Sharing out the kinetic energy in H₇⁶⁺ as a piece of the triangular lattice

Nuclei 1–7, each of charge 1, are fixed in the xy plane at (0,0), (0,2), (1,1), (2,0), (3,1), (4,0) and (4,2), with x in units of 0.5 and y in units of 0.5√3. An electron in ℝ³, at distances r₁, …, r₇ from them, has H = −½Δ − 1/r₁ − … − 1/r₇ in atomic units. How well do fragments of fewer than 7 nuclei bound its ground energy E from below?

Bounds are rounded outwards (lower ones down, upper ones up). Gaps, and the percentages of them closed, come from the printed bounds.

The point group C₂v makes the sites within {1,6}, {2,7} and {3,5} equivalent. The distances are
site | to 1 | to 2 | to 3 | to 4 | to 5 | to 6 | to 7
1 | 0 | 1.73 | 1 | 1 | 1.73 | 2 | 2.65
2 | 1.73 | 0 | 1 | 2 | 1.73 | 2.65 | 2
3 | 1 | 1 | 0 | 1 | 1 | 1.73 | 1.73
4 | 1 | 2 | 1 | 0 | 1 | 1 | 2

If H is an average of Hamiltonians with charges on fewer sites, E is at least the average of their ground energies, since H's ground state is a trial state for each of these fragments. If each fragment's weight is shared among its images under C₂v, it's enough to match the total charges 2 on {1,6}, 2 on {2,7}, 2 on {3,5} and 1 on {4}. Single atoms do best with charge 7 each and the weights 2/7, 2/7, 2/7 and 1/7, which gives E ≥ −24.5. For more sites, a search with linear programs picks weights, and charges in steps of 0.5. Beyond pairs it skips some sets of sites, favouring the most spread out. Pairs are certified in spheroidal coordinates, larger fragments by Birman–Schwinger.

With nearest-neighbour pairs:
−½Δ − 4/r₁ − 3/r₃ (sites 1 apart) ≥ −11.16, weight 1/6
−½Δ − 4/r₁ − 3/r₄ (sites 1 apart) ≥ −11.16, weight 1/3
−½Δ − 4/r₂ − 3/r₃ (sites 1 apart) ≥ −11.16, weight 1/2
The charges add up: (1/6)(4) + (1/3)(4) = 2 on {1,6}; (1/2)(4) = 2 on {2,7}; (1/6)(3) + (1/2)(3) = 2 on {3,5}; (1/3)(3) = 1 on {4}. So E ≥ −(1/6)(11.16) − (1/3)(11.16) − (1/2)(11.16) ≥ −11.16.

With all pairs:
−½Δ − 3.5/r₁ − 3.5/r₅ (sites 1.73 apart) ≥ −8.29, weight 3/7
−½Δ − 3.5/r₁ − 3.5/r₇ (sites 2.65 apart) ≥ −7.46, weight 1/7
−½Δ − 3.5/r₂ − 3.5/r₄ (sites 2 apart) ≥ −7.95, weight 2/7
−½Δ − 3.5/r₂ − 3.5/r₅ (sites 1.73 apart) ≥ −8.29, weight 1/7
The charges add up: (3/7)(3.5) + (1/7)(3.5) = 2 on {1,6}; (1/7)(3.5) + (2/7)(3.5) + (1/7)(3.5) = 2 on {2,7}; (3/7)(3.5) + (1/7)(3.5) = 2 on {3,5}; (2/7)(3.5) = 1 on {4}. So E ≥ −(3/7)(8.29) − (1/7)(7.46) − (2/7)(7.95) − (1/7)(8.29) ≥ −8.08.

With triples:
−½Δ − 2.5/r₁ − 2.5/r₂ − 2.5/r₅ (sites 1.73, 1.73, 1.73 apart) ≥ −6.53, weight 2/7
−½Δ − 2/r₁ − 2/r₃ − 2.5/r₆ (sites 1, 2, 1.73 apart) ≥ −5.89, weight 2/7
−½Δ − 2.5/r₂ − 2.5/r₄ − 2.5/r₇ (sites 2, 2, 2 apart) ≥ −5.98, weight 9/35
−½Δ − 2/r₃ − 2/r₄ − 2/r₅ (sites 1, 1, 1 apart) ≥ −6.88, weight 1/7
−½Δ − 2.5/r₃ − 2.5/r₄ − 2.5/r₅ ≥ −9.33, weight 1/35
The charges add up: (2/7)(2.5) + (2/7)(4.5) = 2 on {1,6}; (2/7)(2.5) + (9/35)(5) = 2 on {2,7}; (2/7)(2.5) + (2/7)(2) + (1/7)(4) + (1/35)(5) = 2 on {3,5}; (9/35)(2.5) + (1/7)(2) + (1/35)(2.5) = 1 on {4}. So E ≥ −(2/7)(6.53) − (2/7)(5.89) − (9/35)(5.98) − (1/7)(6.88) − (1/35)(9.33) ≥ −6.34.

With quadruples:
−½Δ − 2.5/r₁ − 2.5/r₂ − 2/r₅ − 2/r₆ (sites 1.73, 1.73, 2, 1.73, 2.65, 1 apart) ≥ −7.31, weight 1/10
−½Δ − 1.5/r₁ − 1.5/r₃ − 1/r₅ − 2/r₆ (sites 1, 1.73, 2, 1, 1.73, 1 apart) ≥ −5.13, weight 1/40
−½Δ − 1.5/r₁ − 1.5/r₃ − 1.5/r₅ − 1.5/r₆ ≥ −5.28, weight 3/20
−½Δ − 2/r₁ − 2/r₃ − 1.5/r₅ − 2.5/r₆ ≥ −7.51, weight 9/40
−½Δ − 1.5/r₂ − 1/r₃ − 2/r₄ − 2/r₇ (sites 1, 2, 2, 1, 1.73, 2 apart) ≥ −5.13, weight 1/2
The charges add up: (1/10)(4.5) + (1/40)(3.5) + (3/20)(3) + (9/40)(4.5) = 2 on {1,6}; (1/10)(2.5) + (1/2)(3.5) = 2 on {2,7}; (1/10)(2) + (1/40)(2.5) + (3/20)(3) + (9/40)(3.5) + (1/2)(1) = 2 on {3,5}; (1/2)(2) = 1 on {4}. So E ≥ −(1/10)(7.31) − (1/40)(5.13) − (3/20)(5.28) − (9/40)(7.51) − (1/2)(5.13) ≥ −5.91.

All 7 nuclei together, with 12 Sturmian shells each, give −5.5762 ≤ E ≤ −5.5719 in 1.9 s. Gaps are measured from −5.5719.
fragments | site sets tried | lower | gap/(−E) | previous gap closed | added time
atoms | 4 | −24.5 | 340% | – | –
nearest-neighbour pairs | 5 | −11.16 | 100% | 70% | 0.2 s
all pairs | 12 | −8.08 | 45% | 55% | 0.2 s
triples | 14 | −6.34 | 14% | 69% | 6.7 s
quadruples | 10 | −5.91 | 6.1% | 56% | 28 s

By weight, the chosen pairs are 1.94 apart, against 1.56 over all 21 pairs. Searching again without one pair and its equivalents takes −8.08 to −8.54 for {2,4}, −8.40 for {1,5}, −8.15 for {1,7} and −8.15 for {2,5}. The pair bound lets each fragment choose its own state, with these uncertified moments:
state | ⟨−½Δ⟩ | ⟨1/r⟩ at 1,6 | ⟨1/r⟩ at 2,7 | ⟨1/r⟩ at 3,5 | ⟨1/r⟩ at 4
{1,5}, charges 3.5, 3.5 | 5.63 | 1.99 | – | 1.99 | –
{1,7}, charges 3.5, 3.5 | 6.05 | 1.93 | 1.93 | – | –
{2,4}, charges 3.5, 3.5 | 5.82 | – | 1.97 | – | 1.97
{2,5}, charges 3.5, 3.5 | 5.63 | – | 1.99 | 1.99 | –
all 7 | 1.5 | 0.876 | 0.678 | 1.32 | 1.30
On average they pay 5.74 of kinetic energy for 13.8 of attraction, where the real state pays 1.5 for 7.1.

The nuclei repel by at least 15.22, so the −11.16 from nearest-neighbour pairs, unlike the atoms' bound, puts this geometry above −0.5, the energy of hydrogen and 6 distant bare nuclei.